Consistent marginals for the spin-1 Heisenberg chain with rhombic anisotropy

Each site n ∈ ℤ has a spin Sₙ of length 1 (ħ = 1), and

H = Σₙ [Sₙ·Sₙ₊₁ − 0.1 [(Sˣₙ)² − (Sʸₙ)²]].

Bound the ground-state energy per site, e, by requiring a cluster's density matrix to look translation invariant.

Gaps and percentages come from the printed, rounded numbers, unless stated otherwise.

On S₁…S₄, sharing each term equally among its copies gives

K = (1/3) (S₁·S₂ + S₂·S₃ + S₃·S₄) − (1/40) [(Sˣ₁)² − (Sʸ₁)² + (Sˣ₂)² − (Sʸ₂)² + (Sˣ₃)² − (Sʸ₃)² + (Sˣ₄)² − (Sʸ₄)²],

whose translates add up to H. The sectors of K begin at −1.5524 for even parity of the number of steps down from all spins up and −1.404 for odd. So e ≥ −1.5524 (bounds are verified and rounded outwards). Averaged over translations, the true state has the same reduced density matrix (marginal) on S₁S₂S₃ and S₂S₃S₄, and minimizing ⟨K⟩ under that condition raises the bound to −1.5036. To see what matters, each row below requires one more operator to have the same mean on all its copies in the cluster. Each was picked for its gain and simplicity, from up to 13 tried at that step.

operator | copies' means in the previous optimal density matrix | e ≥ | part of the full gain so far
Sₙ·Sₙ₊₁ | −1.75, −1.14, −1.75 | −1.5056 | 96%
(Sˣₙ)² − (Sʸₙ)² | 0.147, 0.070, 0.070, 0.147 | −1.5036 | 100%

The multipliers of these conditions add terms that cancel between translates. Rounded, they give the certificate

K′ = 0.25 S₁·S₂ + 0.5 S₂·S₃ + 0.25 S₃·S₄ − 0.05 [(Sˣ₂)² − (Sʸ₂)²] − 0.05 [(Sˣ₃)² − (Sʸ₃)²].

The sectors of K′ begin at −1.50355 for even parity and −1.421 for odd. So e ≥ −1.5036.

On S₁…S₅, equal shares give −1.4743, and equal marginals on S₁…S₄ and S₂…S₅ give −1.4408.

operator | copies' means in the previous optimal density matrix | e ≥ | part of the full gain so far | lost if only this row is dropped (from unrounded values)
Sₙ·Sₙ₊₁ | −1.59, −1.32, −1.32, −1.59 | −1.4538 | 61% | 17%
(Sˣₙ)² − (Sʸₙ)² | 0.33, 0.12, 0.12, 0.12, 0.33 | −1.4424 | 95% | 5%
SʸₙSʸₙ₊₁ | −0.365, −0.384, −0.384, −0.365 | −1.4422 | 96% | 0.8%
(Sᶻₙ)²(Sᶻₙ₊₁)² | 0.493, 0.505, 0.505, 0.493 | −1.4420 | 96% | 0.5%

Rounded, the multipliers of these conditions give

K″ = 0.14 S₁·S₂ + 0.36 S₂·S₃ + 0.36 S₃·S₄ + 0.14 S₄·S₅ − 0.04 [(Sˣ₂)² − (Sʸ₂)²] − 0.02 [(Sˣ₃)² − (Sʸ₃)²] − 0.04 [(Sˣ₄)² − (Sʸ₄)²] + 0.04 Sʸ₁Sʸ₂ − 0.04 Sʸ₂Sʸ₃ − 0.04 Sʸ₃Sʸ₄ + 0.04 Sʸ₄Sʸ₅ − 0.02 (Sᶻ₁)²(Sᶻ₂)² + 0.02 (Sᶻ₂)²(Sᶻ₃)² + 0.02 (Sᶻ₃)²(Sᶻ₄)² − 0.02 (Sᶻ₄)²(Sᶻ₅)².

The sectors of K″ begin at −1.44344 for even parity and −1.440 for odd. So e ≥ −1.4435. The last row's −1.4420 uses the multipliers before rounding, and the full −1.4408 uses all the conditions, in separate certificates.

Matrix-product states of bond dimension χ give e ≤ −1.365 (χ = 2), −1.386 (χ = 4) and −1.405 (χ = 8 to 32). The best product state found has −1.051, so the correlation energy is about 0.354. The table's three lower bounds impose no condition, equal means for the terms of H, and equal marginals. The gap from the third to −1.405 is given relative to the correlation energy.

cluster | states | no condition | terms of H | marginals | gap | time
S₁S₂ | 9 | −2.003 | −2.003 | −2.003 | 169% | 0.01 s
S₁S₂S₃ | 27 | −1.529 | −1.5052 | −1.505 | 28% | 0.01 s
S₁…S₄ | 81 | −1.5524 | −1.5036 | −1.5036 | 28% | 0.03 s
S₁…S₅ | 243 | −1.4743 | −1.4424 | −1.4408 | 10% | 1 s

Hence −1.4408 ≤ e ≤ −1.405. The lower bound comes from the marginals on S₁…S₅, by a separate certificate that is not printed. On S₁…S₅, operators outside H close 4% of the gap left at −1.4424.

uncertified mean | optimum on 4 spins | on 5 | trial state
Sₙ·Sₙ₊₁ | −1.496 | −1.431 | −1.397
(Sˣₙ)² − (Sʸₙ)² | 0.071 | 0.096 | 0.082

The optimum has entropy under 0.01 bits on S₁…S₄ but 1.58 on S₁S₂S₃, a drop that no translation-invariant state can have. On S₁…S₅ the drop is 0.44 bits.

With coefficient g on O = (Sˣₙ)² − (Sʸₙ)², equal marginals within S₁…S₄ and freshly optimized trial states with χ ≤ 16 give:

g | e ≥ | e ≤ | product state | gap | ⟨O⟩ at the optimum | in the trial state
−0.05 | −1.501 | −1.402 | −1.025 | 26% | 0.035 | 0.041
−0.1 | −1.5036 | −1.405 | −1.051 | 28% | 0.071 | 0.082
−0.15 | −1.508 | −1.410 | −1.076 | 29% | 0.105 | 0.126
−0.2 | −1.515 | −1.418 | −1.102 | 31% | 0.139 | 0.177
−0.3 | −1.532 | −1.441 | −1.156 | 32% | 0.204 | 0.279